Closed-form bounds for a C₂₄H₁₆ hydrocarbon with five hexagons in the Hubbard model

The molecule is C₂₄H₁₆, with the SMILES C=C1C=CC2=C(C3=CC=CC=C3)C3=CC=CC4=CC=CC(=C43)C2=C1. Its 24 carbons, numbered in that order, have one π orbital each, and the 28 bonds are 1–2–…–12, 13–14–…–22, 23–24, 2–24, 5–23, 6–13, 7–12, 13–22, 17–22 and 21–23. The Hamiltonian is H = −t Σ hᵢⱼ + U Σ nᵢ↑nᵢ↓, where hᵢⱼ = Σσ (c†ᵢσ cⱼσ + h.c.) hops along a bond. Here t = 1 and U = 1, so energies are in units of t.

We bracket E₀, the lowest energy of this finite lattice model with 24 π electrons, from the bond graph and its spectrum. Working figures are rounded, while bounds come from interval arithmetic.

Bounds are rounded outwards (lower ones down, upper ones up), and working figures to the nearest. Gaps and percentages come from the printed bounds.

The graph is bipartite, with the 12 atoms 1, 3, 5, 7, 9, 11, 13, 15, 17, 19, 21 and 24 on one sublattice and 12 on the other, so by Lieb's theorem the ground state has spin 0. Its adjacency matrix A has no zero eigenvalues, and the eigenvalues are ±x, where y = x² solves y¹² − 28y¹¹ + 337y¹⁰ − … + 36 = 0. So x = 2.58133, 2.15885, 2.09899, 1.75092, 1.63374, 1.31311, 1.15325, 1 (three times), 0.67087 and 0.17651. Dropping the repulsion gives E₀ ≥ −2Σx ≥ −33.076.

At half filling the repulsion equals 0.5Σ(nᵢ − 1)². Shared equally among each atom's bonds, it leaves 28 dimers, whose lowest states are singlets at w/2 − √(w²/4 + 4), with w the mean of 1/degree over the two ends.

degrees | bonds | w | energy ≥
1 and 3 | 1 | 2/3 | −1.6943
2 and 2 | 9 | 1/2 | −1.7656
2 and 3 | 10 | 5/12 | −1.8025
3 and 3 | 8 | 1/3 | −1.8403

These add up to −50.3321, worse than dropping the repulsion. Give each atom all of its repulsion and half of each hop. Its d neighbours act as one orbital with hopping √d/2, so that star's lowest energy is 0.25 − √(0.0625 + d). With one of degree 1, 14 of degree 2 and nine of degree 3, E₀ ≥ −0.7808 − 14×1.1862 − 9×1.5000 = −30.8876.

Langer and Mattis's bound splits H − 6 by spin, into two copies of Tσ + 0.25Σsᵢ(nᵢσ − ½), where Tσ is one spin's hopping and sᵢ = 2nᵢ,−σ − 1 = ±1 is conserved. With s the diagonal matrix of those signs, each is at least −½tr√(A² + 0.0625 − 0.25(As + sA)). Changing sign on one sublattice reverses only the last term, so by concavity it can be dropped:
E₀ ≥ 6 − tr√(A² + 0.0625) ≈ 6 − 2(2.5934 + 2.1733 + 2.1138 + 1.7687 + 1.6528 + 1.3367 + 1.1800 + 3×1.0308 + 0.7159 + 0.3060) = −27.8660, and the certified bound is E₀ ≥ −27.866.

From above, the free determinant has double occupancy 1/4 on each atom, so E₀ ≤ 6 − 2Σx ≤ −27.075.

The free determinant Φ can also be mixed with Σ(nᵢ↑ − ½)(nᵢ↓ − ½)Φ. Φ's bond orders pᵢⱼ = (sign A)ᵢⱼ run from 0.416 on 21–23 to 0.791 on 3–4. Before rounding, they have Σp⁴ = 4.070 over all pairs and Σp³ = 6.236 over bonds. By Wick's theorem the new state has norm² v = (24 + 2×4.070)/16 = 2.009, and lies (33.075 + 2×6.236)/(4v) = 5.668 above Φ. This two-state mixture has about −27.075 + 2.834 − √(2.834² + v), and gives E₀ ≤ −27.409.

With the two-state mixture, −27.866 ≤ E₀ ≤ −27.409, a gap of 1.7% of that state's binding energy from separate atoms. The ground state is also a trial state at any other U′, with energy E₀ + (U′ − 1)D, where D = Σ⟨nᵢ↑nᵢ↓⟩. Langer and Mattis's bound is −33.076 at U′ = 0 and −23.832 at U′ = 2, so (−23.832 + 27.409)/1 ≤ D ≤ (−27.409 + 33.076)/1. The mean double occupancy D/24 therefore lies between 0.149 and 0.237.